Three strictly correlated electrons in a dot of 14 squares

In the continuous plane, the density ρ is constant on unit squares, listed with their lowest corners: A (0,0) 0.7, B (0,1) 0.5, C (1,1) 0.4, D (1,2) 0.3, E (2,2) 0.2, F (1,3) 0.2, G (2,3) 0.15, H (3,3) 0.1, J (2,4) 0.1, K (3,4) 0.1, L (4,4) 0.05, M (2,5) 0.1, P (3,5) 0.05, Q (2,6) 0.05. Pairs at distance d repel with w = 1/√(d² + 1). V is the least mean repulsion of any plan, a joint distribution of the 3 positions with density ρ.

Bounds on V are rounded outwards (lower ones down, upper ones up), and the constant κ is rounded up. Gaps come from the printed numbers.

With ∫rρ = (4.55, 6.8) and ∫r²ρ = 33.200, the mean d² of a pair is at most (33.200 − 66.943/3) ≈ 10.89, which would need a fixed centre of mass. As w is falling and convex in d², V ≥ 0.870.

A plan on cell centres becomes a continuous one, with the same distances, when all particles slide together across their cells. This one gives V ≤ 1.171:
probability | cells | d² | repulsion, rounded
0.1 | ABE | 1, 8, 5 | 0.7071 + 0.3333 + 0.4082 = 1.4486
0.1 | ABG | 1, 13, 8 | 0.7071 + 0.2673 + 0.3333 = 1.3077
0.2 | ACF | 2, 10, 4 | 0.5774 + 0.3015 + 0.4472 = 1.3261
0.05 | ACG | 2, 13, 5 | 0.5774 + 0.2673 + 0.4082 = 1.2529
0.05 | ADH | 5, 18, 5 | 0.4082 + 0.2294 + 0.4082 = 1.0458
0.1 | ADK | 5, 25, 8 | 0.4082 + 0.1961 + 0.3333 = 0.9376
0.05 | ADM | 5, 29, 10 | 0.4082 + 0.1826 + 0.3015 = 0.8923
0.05 | ADP | 5, 34, 13 | 0.4082 + 0.1690 + 0.2673 = 0.8445
0.05 | BCH | 1, 13, 8 | 0.7071 + 0.2673 + 0.3333 = 1.3077
0.1 | BCJ | 1, 13, 10 | 0.7071 + 0.2673 + 0.3015 = 1.2759
0.05 | BDL | 2, 25, 13 | 0.5774 + 0.1961 + 0.2673 = 1.0408
0.05 | BEM | 5, 20, 9 | 0.4082 + 0.2182 + 0.3162 = 0.9426
0.05 | BEQ | 5, 29, 16 | 0.4082 + 0.1826 + 0.2425 = 0.8333

For a lower bound, take any plan and round each coordinate up or down at random, independently and without bias, to a mesh of spacing h. That adds a variance of h²/6 on average, so if w″ ≤ κ the repulsion rises by at most κh²/6 for each pair and axis, or κh² in all. Here w″ peaks at d² = 1.5, and κ = 0.203 suffices. Whatever the plan, each cell's weight goes equally to its corners, giving node occupations m. So for any potential u on the nodes, the rounded plan costs at least the mesh bound, Σmu + min(repulsion − Σu), minimized over all their configurations. For h = 1, with an optimal u rounded:
y = 0, x = 0, 1: m = 0.175, 0.175; u = 0.453, 0.514
y = 1, x = 0, 1, 2: m = 0.3, 0.4, 0.1; u = 0.611, 0.79, 0.607
y = 2, x = 0, 1, 2, 3: m = 0.125, 0.3, 0.225, 0.05; u = 0.594, 0.764, 0.676, 0.437
y = 3, x = 1, 2, 3, 4: m = 0.125, 0.2125, 0.1125, 0.025; u = 0.558, 0.561, 0.379, 0.233
y = 4, x = 1, 2, 3, 4, 5: m = 0.05, 0.1125, 0.1125, 0.0625, 0.0125; u = 0.382, 0.364, 0.271, 0.181, 0.082
y = 5, x = 2, 3, 4, 5: m = 0.05, 0.0875, 0.05, 0.0125; u = 0.206, 0.17, 0.113, 0.042
y = 6, x = 2, 3, 4: m = 0.0375, 0.05, 0.0125; u = 0.097, 0.077, 0.044
y = 7, x = 2, 3: m = 0.0125, 0.0125; u = 0.013, 0
Rounded down, Σmu is 1.5864 and the minimum is −0.5513, with particles at (0, 1), (2, 1) and (2, 4).

Finer meshes, with upper bounds from sliding plans across cells of side h (the best of which stands for V in gap/V), give
h | nodes | mesh bound | κh², rounded up | V ≥ | V ≤ | gap/V | time
1 | 27 | 1.035 | 0.203 | 0.832 | 1.171 | 31% | 0.02 s
1/2 | 81 | 1.069 | 0.051 | 1.018 | 1.101 | 7.6% | 0.1 s
1/3 | 163 | 1.077 | 0.023 | 1.054 | 1.092 | 3.5% | 0.5 s
1/4 | 273 | 1.0801 | 0.0127 | 1.0674 | 1.0880 | 1.9% | 2 s

Averages over the finest plan (uncertified):
one electron in | the others' centre | nearest neighbour
A, around (0.5, 0.5) | (1.9, 2.9) | 1.8
B, around (0.5, 1.5) | (1.9, 2.6) | 1.7
C, around (1.5, 1.5) | (1.3, 2.5) | 1.7
D, around (1.5, 2.5) | (2.0, 2.7) | 1.9
E, around (2.5, 2.5) | (0.9, 2.1) | 2.1
F, around (1.5, 3.5) | (1.2, 1.2) | 2.2
G, around (2.5, 3.5) | (0.7, 1.1) | 2.5
H, around (3.5, 3.5) | (0.9, 1.4) | 2.8
J, around (2.5, 4.5) | (0.9, 1.2) | 3.0
K, around (3.5, 4.5) | (1.0, 1.4) | 3.1
L, around (4.5, 4.5) | (1.2, 2.0) | 3.5
M, around (2.5, 5.5) | (1.2, 1.6) | 3.5
P, around (3.5, 5.5) | (1.2, 1.7) | 3.5
Q, around (2.5, 6.5) | (1.4, 1.9) | 4.0